Local energies for a lattice exciton on a graph of five sites and seven bonds

The bonds ⟨ij⟩ are 1–2, 1–3, 1–4, 2–5, 3–4, 3–5, 4–5. An electron hops with amplitude −t and a hole with −t′. They have energy U on the same site and V on bonded sites. Enclose the lowest eigenvalue E₀ for
  (a) t = 1 on 1–2, 2–5 and 3 elsewhere; t′ = 2 on 1–2, 2–5 and 4 elsewhere; U = −12; V = −2
  (b) t = 2; t′ = 4 on 1–2, 2–5 and 1 elsewhere; U = −12; V = −2

Bounds are rounded outwards (lower ones down, upper ones up). Percentages come from the rounded numbers as printed.

(a) Let ψ depend on the particles' sites, in the order named. No off-diagonal element is positive, so by Perron–Frobenius some ground state is nonnegative and has every symmetry. Up to the site permutations (1 5) and (3 4), the amplitudes (with their weights) are ψ₁ on [1,1] (2), ψ₂ on [1,2] (2), ψ₃ on [1,3] (4), ψ₄ on [1,5] (2), ψ₅ on [2,1] (2), ψ₆ on [2,2] (1), ψ₇ on [2,3] (2), ψ₈ on [3,1] (4), ψ₉ on [3,2] (2), ψ₁₀ on [3,3] (2), ψ₁₁ on [3,4] (2). The weight w counts the configurations that share an amplitude. H is symmetric for the squared norm Σ wψ², and ⟨H⟩ = Σ wψ(Hψ)/Σ wψ². On the amplitudes, H acts as
  (Hψ)₁ = −12ψ₁ − 2ψ₂ − 8ψ₃ − ψ₅ − 6ψ₈
  (Hψ)₂ = −2ψ₁ − 2ψ₂ − 2ψ₄ − ψ₆ − 6ψ₉
  (Hψ)₃ = −4ψ₁ − 6ψ₃ − 4ψ₄ − ψ₇ − 3ψ₁₀ − 3ψ₁₁
  (Hψ)₄ = −2ψ₂ − 8ψ₃ − ψ₅ − 6ψ₈
  (Hψ)₅ = −ψ₁ − ψ₄ − 2ψ₅ − 2ψ₆ − 8ψ₇
  (Hψ)₆ = −2ψ₂ − 4ψ₅ − 12ψ₆
  (Hψ)₇ = −2ψ₃ − 8ψ₅ − 4ψ₇
  (Hψ)₈ = −3ψ₁ − 3ψ₄ − 5ψ₈ − 2ψ₉ − 4ψ₁₀ − 4ψ₁₁
  (Hψ)₉ = −6ψ₂ − 4ψ₈ − 3ψ₉
  (Hψ)₁₀ = −6ψ₃ − 8ψ₈ − 12ψ₁₀ − 7ψ₁₁
  (Hψ)₁₁ = −6ψ₃ − 8ψ₈ − 7ψ₁₀ − 2ψ₁₁
The row sums are −29, −13, −21, −17, −14, −18, −14, −21, −13, −33, −23, so E₀ ≥ −33 (Gershgorin).

For any positive ψ, the lowest level is a weighted average of the entry-by-entry ratios Hψ/ψ, as the overlap of ψ with that nonnegative ground state shows. So the least ratio is a lower bound (Barta), while ⟨H⟩ is an upper bound. ψ = (4, 1, 3, 2, 1, 1, 1, 3, 1, 6, 4) gives Hψ = (−93, −21, −73, −45, −18, −18, −18, −75, −21, −142, −92), with ratios of about −23.25, −21, −24.33, −22.5, −18, −18, −18, −25, −21, −23.67, −23. The least gives E₀ ≥ −25, and ⟨H⟩ = (−744 − 42 − 876 − 180 − 36 − 18 − 36 − 900 − 42 − 1704 − 736)/(32 + 2 + 36 + 8 + 2 + 1 + 2 + 36 + 2 + 72 + 32) = −5314/225 ≤ −23.6177.

ψ = (10, 3, 8, 5, 2, 2, 2, 8, 3, 15, 10) gives Hψ = (−240, −56, −185, −120, −39, −38, −40, −191, −59, −362, −237), with ratios of about −24, −18.67, −23.125, −24, −19.5, −19, −20, −23.875, −19.67, −24.13, −23.7. The least gives E₀ ≥ −362/15 ≥ −24.1334, and ⟨H⟩ = (−4800 − 336 − 5920 − 1200 − 156 − 76 − 160 − 6112 − 354 − 10860 − 4740)/(200 + 18 + 256 + 50 + 8 + 4 + 8 + 256 + 18 + 450 + 200) ≤ −23.6471.

Hence −24.1334 ≤ E₀ ≤ −23.6471, a gap of 4.2% of the trial energy's depth below the best unsymmetrized configuration (at −12). Numerically (uncertified) E₀ ≈ −23.7140, so the lower bound has 86% of the slack.

(b) Now
  (Hψ)₁ = −12ψ₁ − 4ψ₂ − 2ψ₃ − 2ψ₅ − 4ψ₈
  (Hψ)₂ = −4ψ₁ − 2ψ₂ − 4ψ₄ − 2ψ₆ − 4ψ₉
  (Hψ)₃ = −ψ₁ − 3ψ₃ − ψ₄ − 2ψ₇ − 2ψ₁₀ − 2ψ₁₁
  (Hψ)₄ = −4ψ₂ − 2ψ₃ − 2ψ₅ − 4ψ₈
  (Hψ)₅ = −2ψ₁ − 2ψ₄ − 2ψ₅ − 4ψ₆ − 2ψ₇
  (Hψ)₆ = −4ψ₂ − 8ψ₅ − 12ψ₆
  (Hψ)₇ = −4ψ₃ − 2ψ₅ − ψ₇
  (Hψ)₈ = −2ψ₁ − 2ψ₄ − 4ψ₈ − 4ψ₉ − ψ₁₀ − ψ₁₁
  (Hψ)₉ = −4ψ₂ − 8ψ₈ − 2ψ₉
  (Hψ)₁₀ = −4ψ₃ − 2ψ₈ − 12ψ₁₀ − 3ψ₁₁
  (Hψ)₁₁ = −4ψ₃ − 2ψ₈ − 3ψ₁₀ − 2ψ₁₁
The row sums are −24, −16, −11, −12, −12, −24, −7, −14, −14, −21, −11, so E₀ ≥ −24.

ψ = (5, 3, 1, 2, 3, 6, 1, 2, 2, 2, 1) gives Hψ = (−88, −54, −18, −28, −46, −108, −11, −33, −32, −35, −16), with ratios of about −17.6, −18, −18, −14, −15.33, −18, −11, −16.5, −16, −17.5, −16. The least gives E₀ ≥ −18, and ⟨H⟩ = (−880 − 324 − 72 − 112 − 276 − 648 − 22 − 264 − 128 − 140 − 32)/(50 + 18 + 4 + 8 + 18 + 36 + 2 + 16 + 8 + 8 + 2) = −1449/85 ≤ −17.0470.

ψ = (16, 10, 3, 5, 8, 19, 2, 6, 6, 6, 3) gives Hψ = (−278, −166, −52, −86, −138, −332, −30, −99, −100, −105, −48), with ratios of about −17.375, −16.6, −17.33, −17.2, −17.25, −17.47, −15, −16.5, −16.67, −17.5, −16. The least gives E₀ ≥ −35/2 = −17.5, and ⟨H⟩ = (−8896 − 3320 − 624 − 860 − 2208 − 6308 − 120 − 2376 − 1200 − 1260 − 288)/(512 + 200 + 36 + 50 + 128 + 361 + 8 + 144 + 72 + 72 + 18) ≤ −17.1517.

Hence −17.5 ≤ E₀ ≤ −17.1517, a gap of 6.8% of the trial energy's depth below the best unsymmetrized configuration (at −12). Numerically E₀ ≈ −17.1699, so the lower bound has 95% of the slack.